Five strictly correlated electrons in a Gaussian dot with a dome-shaped core

In the continuous plane, five electrons have a density ρ that is the sum of a part ∝ (1 − r²/4)³ for r < 2, holding 3, and a part ∝ exp(−r²/25), holding 2. Pairs at distance d repel with w = 1/d. V is the least mean repulsion of any plan, a joint distribution of the 5 positions with density ρ.

Bounds on V are rounded outwards (lower ones down, upper ones up), and percentages come from the printed numbers unless stated otherwise.

A first bound uses only ∫r²ρ = 3·0.8 + 2·25 = 52.4. As Σ_{i<j} d² = 5Σ|r_i|² − |Σr_i|², the mean d² of the 10 pairs is at most (1/2)·52.4 = 26.2, and since w is falling and convex in d², V is at least 10 times w at that d²: V ≥ 1.95.

Upper bounds. The mean number N(r) within r is 1, 2, … at r = 0.610, 0.953, 1.44, 4.16. Cut ρ into 2000 thin annuli of equal weight, deal them into 400 equally likely configurations, optimize each one's angles and rotate it at random. Placing electrons at N(r) = t, 1 + t, 2 + t, … for 0 < t < 1 gives V ≤ 4.1008, the zigzag t, 2 − t, 2 + t, 4 − t, 4 + t gives 4.0273, and annealing the deal gives 4.0006 (5 s).

Lower bounds. Suppose w ≥ g = u(r) + u(r′) + Σ_{l≤L} K_l(r, r′) cos lθ at all radii and mutual angles θ, where each kernel K_l is positive semidefinite. Summed over all pairs and self-pairs, its term is a sum of squared multipole moments, which average at least those of ρ (zero for l > 0). So V ≥ 4∫ρu + ½∬ρρK₀ − ½Σ∫ρK_l(r, r). A semidefinite program finds g in 18 radial splines, and interval arithmetic checks it everywhere, lowering it slightly where needed. Gaps to the best plan are relative to its repulsion:
L | unknowns | V ≥ | gap | time | g at r = r′ = 1.1
0 | 171 | 3.4987 | 13% | 5 s | 0.454
1 | 342 | 3.9787 | 0.55% | 7 s | 0.622 + 0.197 cos θ
2 | 513 | 3.9959 | 0.12% | 8 s | 0.663 + 0.244 cos θ + 0.032 cos 2θ
3 | 684 | 3.9960 | 0.11% | 8 s | 0.663 + 0.245 cos θ + 0.033 cos 2θ
4 | 855 | 3.9961 | 0.11% | 10 s | 0.663 + 0.245 cos θ + 0.033 cos 2θ
Terms of g under 0.0005 in size are left out.

So 3.9961 ≤ V ≤ 4.0006. What follows is uncertified. In the best plan, multipole fluctuations account for 10% of the unrounded gap (l = 0), 18% (l = 1), 7% (l = 2), 6% (l = 3) and 2% (l = 4). The rest is any other l, w − g on the plan's pairs, and discretization.

The bound's derivative approximates the Kantorovich potential v = δV/δρ; a trap −v would balance the repulsion. The last three columns are averages over the best plan, for an electron at r and for the count within r:
r | N(r) | ρ | v − v(7.6) | r² × outward force | distance to nearest neighbour | count's variance
0.26 | 0.20 | 0.93 | 2.67 | 0.04 | 1.2 | 0.16
0.46 | 0.60 | 0.84 | 2.50 | 0.21 | 1.1 | 0.24
0.64 | 1.09 | 0.72 | 2.30 | 0.47 | 1.1 | 0.08
0.8 | 1.56 | 0.59 | 2.12 | 0.71 | 1.1 | 0.25
0.96 | 2.02 | 0.46 | 1.94 | 0.97 | 1.3 | 0.31
1.1 | 2.38 | 0.35 | 1.80 | 1.20 | 1.3 | 0.38
1.4 | 2.95 | 0.15 | 1.52 | 1.72 | 1.4 | 0.06
2.5 | 3.44 | 0.020 | 0.851 | 2.64 | 2.2 | 0.25
3.9 | 3.91 | 0.014 | 0.436 | 3.16 | 3.3 | 0.08
5.5 | 4.40 | 0.0076 | 0.185 | 3.58 | 5.0 | 0.24
7.6 | 4.80 | 0.0025 | 0 | 3.88 | 6.8 | 0.16

How closely the rounded series for g follow w at r = r′ = 1.1:
θ | w | L = 1 | L = 2 | L = 4
15° | 3.482 | 0.812 | 0.926 | 0.928
30° | 1.756 | 0.793 | 0.890 | 0.892
45° | 1.188 | 0.761 | 0.836 | 0.836
60° | 0.909 | 0.721 | 0.769 | 0.769
75° | 0.747 | 0.673 | 0.698 | 0.698
90° | 0.643 | 0.622 | 0.631 | 0.630
105° | 0.573 | 0.571 | 0.572 | 0.571
120° | 0.525 | 0.524 | 0.525 | 0.524
150° | 0.471 | 0.451 | 0.468 | 0.467
180° | 0.455 | 0.425 | 0.451 | 0.451

Each program's dual is a relaxed pair distribution. In any plan 5 + 2⟨Σ_{i<j} cos lθ⟩ is a mean square, but these distributions need to keep it nonnegative only for l ≤ L:
l | L = 1 | L = 2 | L = 4 | plan
1 | 0.5 | 0.3 | 0.3 | 0.1
2 | −8 | 3 | 3 | 3
3 | 11 | 7 | 7 | 9
4 | 10 | 10 | 8 | 3.0
5 | 0.6 | 1.6 | −0.1 | 1.4
6 | 5 | 14 | 10 | 7

Some of the plan's configurations, as radii and angles from the outermost, with their repulsion before rounding:
8.8 at 0°, 1.5 at 113°, 1.5 at 248°, 1.0 at 1°, 0.18 at 180°: repulsion 4.05
6.9 at 0°, 2.0 at 137°, 1.3 at 279°, 0.84 at 28°, 0.32 at 181°: repulsion 4.07
5.9 at 0°, 2.7 at 147°, 1.1 at 286°, 0.77 at 38°, 0.42 at 177°: repulsion 3.97
5.1 at 0°, 3.2 at 146°, 1.0 at 284°, 0.69 at 38°, 0.50 at 173°: repulsion 3.97
4.5 at 0°, 3.9 at 154°, 0.94 at 279°, 0.66 at 36°, 0.57 at 164°: repulsion 3.96